Lower bounds from smaller clusters, for a negative biexciton with hole mass 3 and electron mass 1

Five point charges move in continuous three-dimensional space, with H = Σ pᵢ²/2mᵢ + Σᵢ<ⱼ qᵢqⱼ/rᵢⱼ and ħ = 1. Particles 1 to 5 have charges +1, +1, −1, −1, −1 and masses 3, 3, 1, 1, 1. E is the bottom of the spectrum, at zero total momentum. No exclusion principle is imposed, as if identical particles were bosons or all had different internal states. Labels such as 13 name groups of particles. Bound E by splitting H.

Bounds are rounded outwards (lower ones down, upper ones up). Gaps, and percentages of them, come from the printed numbers.

If H is split into pieces, E is at least the sum of their ground energies. An attraction −g/r with kinetic energy νk²/2, where the momentum k is conjugate to the separation, has the ground energy −g²/(2ν). An isolated pair has ν = 1/mᵢ + 1/mⱼ:
attracting pairs | g | ν | energy alone
13, 14, 15, 23, 24, 25 | 1 | 4/3 | −0.375

Drop the repulsions (12, 34, 35, 45) and divide each particle's kinetic energy equally among its attractions. Rounded down, the pairs get ν₁₃ = ν₁₄ = ν₁₅ = ν₂₃ = ν₂₄ = ν₂₅ = 11/18, so E ≥ −½[6 × 1/(11/18)] ≥ −4.9091. Tuning the shares was found to gain under 1%.

At zero total momentum p₁ can be eliminated, and any combination Σcₙpₙ with cⱼ − cᵢ = 1 (and c₁ = 0) is conjugate to the separation of i and j. A semidefinite program picks
k₁₃ = 0.36p₂ + p₃ + 0.237p₄ + 0.237p₅, ν₁₃ = 0.857
k₁₄ = 0.36p₂ + 0.237p₃ + p₄ + 0.237p₅, ν₁₄ = 0.857
k₁₅ = 0.36p₂ + 0.237p₃ + 0.237p₄ + p₅, ν₁₅ = 0.857
k₂₃ = −0.36p₂ + 0.64p₃ − 0.123p₄ − 0.123p₅, ν₂₃ = 0.857
k₂₄ = −0.36p₂ − 0.123p₃ + 0.64p₄ − 0.123p₅, ν₂₄ = 0.857
k₂₅ = −0.36p₂ − 0.123p₃ − 0.123p₄ + 0.64p₅, ν₂₅ = 0.857
To three decimals, Σνk² is 0.666p₂² + 1.33p₃² + 1.33p₄² + 1.33p₅² + 0.666p₂·p₃ + 0.666p₂·p₄ + 0.666p₂·p₅ + 0.665p₃·p₄ + 0.665p₃·p₅ + 0.665p₄·p₅, and twice the kinetic energy is 0.667p₂² + 1.333p₃² + 1.333p₄² + 1.333p₅² + 0.667p₂·p₃ + 0.667p₂·p₄ + 0.667p₂·p₅ + 0.667p₃·p₄ + 0.667p₃·p₅ + 0.667p₄·p₅. Unrounded, the latter minus the former is positive semidefinite. So E ≥ −½[6 × 1/0.857] ≥ −3.5006.

A triple can also keep part of a repulsion. Each takes a positive part of the kinetic form, which fixes its three ν (rounded here, with their shares of the isolated values; the rest of each is spent in triples that lack that pair). Its energy is at least inf (hφ)/φ for its Hamiltonian h and any φ > 0 (Barta). Here log φ is a polynomial of 255 terms in compactified distances, and Bernstein expansions verify the infimum. With optimized shares:
134 (and likewise 135, 145, 234, 235, 245): potential −0.365/r₁₃ − 0.365/r₁₄ + 0.5/r₃₄, with ν₁₃ = 0.3741 (28%), ν₁₄ = 0.3741 (28%), ν₃₄ < 0.0001. Its pair 13 alone would have −0.1781, and the triple is above −0.17836.
123 (and likewise 124, 125): potential −0.27/r₁₃ − 0.27/r₂₃ + (1/3)/r₁₂, with ν₁₃ = 0.3509 (26%), ν₂₃ = 0.3509 (26%), ν₁₂ < 0.0001. Its pair 13 alone would have −0.1039, and the triple is above −0.10466.
So E ≥ −6 × 0.17836 − 3 × 0.10466 ≥ −1.3842.

From above, 300 correlated Gaussians give E ≤ −0.8464, in ball arithmetic. Relative to that energy:
pieces | E ≥ | gap | seconds
pairs, equal shares | −4.9091 | 480% | –
pairs, mixed momenta | −3.5006 | 314% | 0.02
triples | −1.3842 | 64% | 56
Thus −1.3842 ≤ E ≤ −0.8464, from the row for triples. Triples close 80% of the gap that pairs leave.

The rest is uncertified. The triples' own trial energies add up to −1.3799, so up to about 0.80% of their gap comes from bounding them, and the rest from the splitting. With the repulsions dropped, the best triples would give about −3.35. In the Gaussian state the repulsion is 0.386 (12) and 0.888 (34, 35, 45), or 48% of the pairs' gap of 2.6542. Each triple's mean in that state exceeds its bound. The last column is the loss, relative to |E|, of the best splitting without that triple and its copies.
triple | mean | excess, over all copies | loss without it
134 (×6) | −0.10795 | 0.42246 | 118%
123 (×3) | −0.06626 | 0.11520 | 36%

The relaxations' optimal ⟨1/r⟩, beside the Gaussian state's:
pairs | coupling | pairs' optimum | triples' optimum | Gaussians
12 | +1 | dropped | 0.17 | 0.386
13, 14, 15, 23, 24, 25 | −1 | 1.17 | 0.49 | 0.494
34, 35, 45 | +1 | dropped | under 0.002 | 0.296